Order of two Bloch levels at Z in an orthorhombic lattice with space group Pbcn

A particle in the infinite continuum has H = −∇² + V, with

V = −3 C₁ + C₂ + 2 C₃
C₁ = cos x cos y
C₂ = sin 2y sin z
C₃ = sin x sin 2y cos z

The coordinates are the phases bᵢ·r of the cell's reciprocal basis, so ∇² = ∂x² + 1.5∂y² + 2∂z², with energies in units of ħ²b₁²/2m. Reciprocal vectors G = (h, j, l) have integer entries, and |G|² = h² + 1.5j² + 2l².

At Bloch vector k = (0, 0, 1/2), sector A is even under (x, y, z) → (−x + π, y + π, z), and odd under (x + π, −y + π, −z). Sector B is odd under (x + π, y + π, −z + π) and (−x + π, y + π, z). Bound their lowest levels, E_A and E_B, and Δ = E_B − E_A.

Bounds are rounded outwards (lower ones down, upper ones up), and each term in a sum's upper bound is rounded up. Percentages and bounds on Δ come from the printed numbers.

Term by term V ≥ −(3×1 + 1×1 + 2×1) = −6, and subdividing the cell proves V ≥ v = −3.5.

Sector A has symmetrized waves of kinetic energy 0.5, 1.5, 3, …, of which eleven are needed.

function | kinetic energy t | mean square
f₁ = sin(z/2) | 0.5 | 1/2
f₂ = cos x sin(y + z/2) | 3 | 1/4
f₃ = cos x sin(y − z/2) | 3 | 1/4
f₄ = sin(2y + z/2) | 6.5 | 1/2
f₅ = sin(2y − z/2) | 6.5 | 1/2
f₆ = sin x cos(2y + z/2) | 7.5 | 1/4
f₇ = sin x cos(2y − z/2) | 7.5 | 1/4
f₈ = sin(2y + 3z/2) | 10.5 | 1/2
f₉ = sin(2y − 3z/2) | 10.5 | 1/2
f₁₀ = sin x cos(2y + 3z/2) | 11.5 | 1/4
f₁₁ = sin x cos(2y − 3z/2) | 11.5 | 1/4

C₁f₁ = (1/2) f₂ − (1/2) f₃
C₂f₁ = (1/4) f₄ + (1/4) f₅ − (1/4) f₈ − (1/4) f₉
C₃f₁ = (1/4) f₆ − (1/4) f₇ − (1/4) f₁₀ + (1/4) f₁₁
Vf₁ = −1.5 f₂ + 1.5 f₃ + 0.25 f₄ + 0.25 f₅ + 0.5 f₆ − 0.5 f₇ − 0.25 f₈ − 0.25 f₉ − 0.5 f₁₀ + 0.5 f₁₁

So f₁ has energy θ = 0.5, and squared couplings (after normalization) w₂ = 1.5²/2 = 1.125, w₃ = 1.5²/2 = 1.125, w₄ = 0.25² = 0.0625, w₅ = 0.25² = 0.0625, w₆ = 0.5²/2 = 0.125, w₇ = 0.5²/2 = 0.125, w₈ = 0.25² = 0.0625, w₉ = 0.25² = 0.0625, w₁₀ = 0.5²/2 = 0.125 and w₁₁ = 0.5²/2 = 0.125. W = V − v is nonnegative with mean 3.5 in f₁, so Cauchy–Schwarz gives W ≥ |Wf₁⟩⟨Wf₁|/⟨f₁, Wf₁⟩ (Aronszajn). This rank-one term lifts the lowest level of −∇² + v from −3 to at least E, for any E between that and the next level, −2, at which Σ w/(t + v − E) ≤ 3.5²/(E + 3) − 3.5. At E = −2.01 the left side is 2.25/1.51 + 0.125/5.01 + 0.25/6.01 + 0.125/9.01 + 0.25/10.01 ≤ 1.491 + 0.025 + 0.042 + 0.014 + 0.025 = 1.597 and the right is at least 8.873, so E_A ≥ −2.01. V averages 0.25 in f₂, so f₁ + u f₂ has energy (0.5 − 1.5 u + 1.625 u²)/(1 + 0.5 u²), and u = 0.48 gives E_A ≤ 0.14.

Sector B starts at t = 1.5, 2, 2, …, of which 13 are needed.

function | t | mean square
g₁ = cos x cos(z/2) + cos x sin(z/2) | 1.5 | 1/2
g₂ = cos(y + z/2) − sin(y − z/2) | 2 | 1
g₃ = sin(y + z/2) + cos(y − z/2) | 2 | 1
g₄ = cos 2x cos(y + z/2) − cos 2x sin(y − z/2) | 6 | 1/2
g₅ = cos 2x sin(y + z/2) + cos 2x cos(y − z/2) | 6 | 1/2
g₆ = cos x cos(2y + z/2) − cos x sin(2y − z/2) | 7.5 | 1/2
g₇ = cos x sin(2y + z/2) + cos x cos(2y − z/2) | 7.5 | 1/2
g₈ = sin 2x sin(2y + z/2) − sin 2x cos(2y − z/2) | 10.5 | 1/2
g₉ = sin 2x cos(2y + z/2) + sin 2x sin(2y − z/2) | 10.5 | 1/2
g₁₀ = cos x cos(2y + 3z/2) + cos x sin(2y − 3z/2) | 11.5 | 1/2
g₁₁ = cos x sin(2y + 3z/2) − cos x cos(2y − 3z/2) | 11.5 | 1/2
g₁₂ = sin 2x sin(2y + 3z/2) + sin 2x cos(2y − 3z/2) | 14.5 | 1/2
g₁₃ = sin 2x cos(2y + 3z/2) − sin 2x sin(2y − 3z/2) | 14.5 | 1/2

C₁g₁ = (1/4) g₂ + (1/4) g₃ + (1/4) g₄ + (1/4) g₅
C₂g₁ = −(1/4) g₆ + (1/4) g₇ − (1/4) g₁₀ − (1/4) g₁₁
C₃g₁ = (1/8) g₈ + (1/8) g₉ + (1/8) g₁₂ − (1/8) g₁₃
Vg₁ = −0.75 g₂ − 0.75 g₃ − 0.75 g₄ − 0.75 g₅ − 0.25 g₆ + 0.25 g₇ + 0.25 g₈ + 0.25 g₉ − 0.25 g₁₀ − 0.25 g₁₁ + 0.25 g₁₂ − 0.25 g₁₃

Here θ = 1.5, and w₂ = 0.75²×2 = 1.125, w₃ = 0.75²×2 = 1.125, w₄ = 0.75² = 0.5625, w₅ = 0.75² = 0.5625, w₆ = 0.25² = 0.0625, w₇ = 0.25² = 0.0625, w₈ = 0.25² = 0.0625, w₉ = 0.25² = 0.0625, w₁₀ = 0.25² = 0.0625, w₁₁ = 0.25² = 0.0625, w₁₂ = 0.25² = 0.0625 and w₁₃ = 0.25² = 0.0625. Now W has mean 3.5, and E = −1.59 lies between −2 and −1.5. The sum is 2.25/0.09 + 1.125/4.09 + 0.125/5.59 + 0.125/8.59 + 0.125/9.59 + 0.125/12.59 ≤ 25.000 + 0.276 + 0.023 + 0.015 + 0.014 + 0.010 = 25.338, against 3.5²/0.41 − 3.5 ≥ 26.378, so E_B ≥ −1.59. V averages −0.25 in g₂, so g₁ + u g₂ has energy (1.5 − 3 u + 3.5 u²)/(1 + 2 u²), and u = 0.63 gives E_B ≤ 0.56.

So far −1.73 ≤ Δ ≤ 2.57, which leaves the order open. Now let P project on a sector's n functions of least kinetic energy, listed above or not. Ritz's upper bound ignores the rest. Schur's lower bound keeps the couplings to them, but lowers V to −3.5 among them. Aronszajn's lowers W = V + 3.5 ≥ 0 to WP(PWP)⁻¹PW, and also bounds the second level, which Temple's inequality needs.

sector | n | Ritz (upper) | Schur | Aronszajn | Temple | (upper − best lower)/splitting | time
A | 1 | 0.50 | −2.01 | −2.01 | no bound | 784% | 5 ms
A | 4 | −0.20 | −0.59 | −0.49 | −1.46 | 91% | 5 ms
A | 9 | −0.25 | −0.47 | −0.43 | −1.06 | 56% | 6 ms
A | 23 | −0.353 | −0.384 | −0.382 | −0.554 | 9.1% | 7 ms
A | 52 | −0.3741 | −0.3758 | −0.3757 | −0.3950 | 0.50% | 14 ms
A | 116 | −0.375507 | −0.375540 | −0.375539 | −0.376255 | 0.010% | 42 ms
A | 259 | −0.37553642 | −0.37553655 | −0.37553656 | −0.37554136 | 4.1×10⁻⁵% | 0.2 s
B | 1 | 1.50 | −2.17 | −1.59 | no bound | 965% | 4 ms
B | 3 | 0.22 | −0.64 | −0.57 | no bound | 247% | 4 ms
B | 7 | 0.20 | −0.24 | −0.17 | −1.27 | 116% | 5 ms
B | 16 | −0.017 | −0.068 | −0.065 | −0.317 | 15% | 7 ms
B | 39 | −0.0487 | −0.0568 | −0.0564 | −0.1240 | 2.4% | 11 ms
B | 89 | −0.05517 | −0.05538 | −0.05538 | −0.05873 | 0.066% | 27 ms
B | 199 | −0.0553544 | −0.0553560 | −0.0553559 | −0.0553973 | 0.00047% | 0.1 s

Hence 0.32018052 ≤ Δ ≤ 0.32018215, and A is lower. Among all the levels at this k (uncertified), E_A is shared by bands 1 and 2 and E_B is shared by bands 3 and 4.

First-order perturbation theory gives Δ = 1. Second order gives 0.5 − 2.25/2.5 − 0.125/6 − 0.25/7 − 0.125/10 − 0.25/11 ≈ −0.492 for A, which is provably too low, by about 36% of |Δ|. For B it gives 1.5 − 2.25/0.5 − 1.125/4.5 − 0.125/6 − 0.125/9 − 0.125/10 − 0.125/13 ≈ −3.307, which is provably too low, by about 1016% of |Δ|.

Against E_B ≈ −0.055, at n = 7 the Ritz value, 0.196, is 0.251 too high and the Schur bound, −0.239, is 0.184 too low. The omitted part of the state has mean kinetic energy 7.1 and mean potential −1.0 (uncertified), where the bound assumes −3.5. Giving every omitted function the least of their kinetic energies, 6, makes the Schur bound −0.398, which multiplies its error by 1.9. Using the floor −6 instead makes the Schur bound −0.902, which multiplies its error by 4.6.